Free energy of a spin-1/2 Heisenberg cluster of seven sites

Quantum spins a, b, c, d, e, f, g of size 1/2 have H = ΣJ S·S′ = a·b + a·e + b·c + b·d + b·e + b·f + b·g + c·d + d·e. With ħ and Boltzmann's constant 1, bound F = −T ln Z at T = 1.

Bounds are rounded outwards (lower ones down, upper ones up), and the gaps between them come from the printed numbers.

There are 2⁷ = 128 states. With X = S(S + 1) = 3/4, the means mₙ of Hⁿ over them are m₁ = 0, m₂ = ΣJ²XX′/3 = (9×(3/4)²)/3 = 27/16 and, with three triangles, abe, bcd and bde, m₃ = (2/3)ΣΠ(JX) − ΣJ³XX′/6 = (2/3)(3×27/64) − (81/16)/6 = 0. Exact integer traces give the next ones as 1509/256, −135/128, 109263/4096, −24885/2048.

Adding angular momenta, b·(a + f + g) ≥ −5/4, e·(a + b + d) ≥ −5/4 and (b·c + b·d + c·d) ≥ −3/4, so H ≥ −13/4. Parallel spins give the ceiling 9/4.

Z/128 is the mean over the spectrum of φ(x) = exp(−x), whose derivatives alternate in sign. A Gauss, Radau or Lobatto rule replaces the spectrum by a few weighted nodes with the same first K moments. It fixes none, one or both of those two ends as nodes, and the others are the roots of an orthogonal polynomial. By Hermite's remainder it overestimates Z if it has a node at −13/4, and otherwise underestimates it.
K = 2: Radau gives (27/196) φ(−13/4) + (169/196) φ(27/52) ≈ 3.553 + 0.513, so F ≥ −6.255.
   Radau gives (3/4) φ(−3/4) + (1/4) φ(9/4) ≈ 1.588 + 0.026, so F ≤ −5.330.
K = 3: Lobatto gives (81/1298) φ(−13/4) + (750/1003) φ(−3/10) + (71/374) φ(9/4) ≈ 1.609 + 1.009 + 0.020, so F ≥ −5.823.
   Gauss, from the roots of 16x² − 27, gives 0.5000 φ(−3√3/4) + 0.5000 φ(3√3/4) ≈ 1.833 + 0.136, so F ≤ −5.529.
K = 4: Radau, from the roots of 10224x² − 6760x − 13743, gives 0.03020 φ(−13/4) + 0.5772 φ(−0.8750) + 0.39264 φ(1.5362) ≈ 0.779 + 1.385 + 0.084, so F ≥ −5.663.
   Radau, from the roots of 432x² + 520x − 339, gives 0.32646 φ(−1.6728) + 0.5443 φ(0.4691) + (65/503) φ(9/4) ≈ 1.7391 + 0.3405 + 0.0136, so F ≤ −5.590.
K = 5: Lobatto, from the roots of 60816x² + 29760x − 60757, gives 0.01649 φ(−13/4) + 0.42558 φ(−1.2737) + 0.4501 φ(0.7844) + 0.1078 φ(9/4) ≈ 0.425 + 1.521 + 0.205 + 0.011, so F ≥ −5.624.
   Gauss, from the roots of 3744x³ + 1296x² − 13078x − 2187, gives 0.20521 φ(−1.969) + 0.52064 φ(−0.1658) + 0.27415 φ(1.789) ≈ 1.470 + 0.615 + 0.046, so F ≤ −5.608.
K = 6: Radau, from the roots of x³ − 0.49103x² − 2.9395x + 0.54119, gives 0.0097693 φ(−13/4) + 0.30306 φ(−1.5825) + 0.46103 φ(0.1807) + 0.22614 φ(1.893) ≈ 0.252 + 1.475 + 0.385 + 0.034, so F ≥ −5.616.
   Radau, from the roots of x³ + 1.6945x² − 1.8700x − 1.6422, gives 0.1277 φ(−2.205) + 0.4558 φ(−0.6448) + 0.3303 φ(1.155) + 0.08621 φ(9/4) ≈ 1.158 + 0.869 + 0.104 + 0.009, so F ≤ −5.612.

Twenty traces took <0.01 s. Gaps are relative to −T ln 128 − F, which is 0.762 at the last row's midpoint.
K | F ≥ | F ≤ | gap
6 | −5.6157 | −5.6127 | 0.39%
7 | −5.61383 | −5.61342 | 0.054%
8 | −5.613595 | −5.613536 | 0.0077%
9 | −5.6135533 | −5.6135475 | 0.00076%
10 | −5.61355029 | −5.61354958 | 9.3×10⁻⁵%
For the lower bound at K = 6, the bond-by-bond floor −27/4 gives −5.6268, and the floor −2.62 from a certified diagonalization gives −5.6144.

The susceptibility has χT = tr M²e^(−H/T)/Z, with M = ΣSᶻ. The same rules bound that trace, on the spectrum weighted by M², and it is divided by the opposite bound on Z. The mean of M² over all states is ΣX/3 = 7/4, that of M²H is (2/9)ΣJXX′ = 9/8, and higher powers of H give 245/64, 573/128, 14755/1024, 39029/2048. With K = 12:
T | F ≥ | F ≤ | χT ≥ | χT ≤
4 | −19.618 | −19.617 | 1.498 | 1.499
2 | −10.114 | −10.113 | 1.309 | 1.310
1 | −5.614 | −5.613 | 1.080 | 1.081
1/2 | −3.693 | −3.692 | 0.886 | 0.887
1/4 | −3.002 | −2.999 | 0.74 | 0.76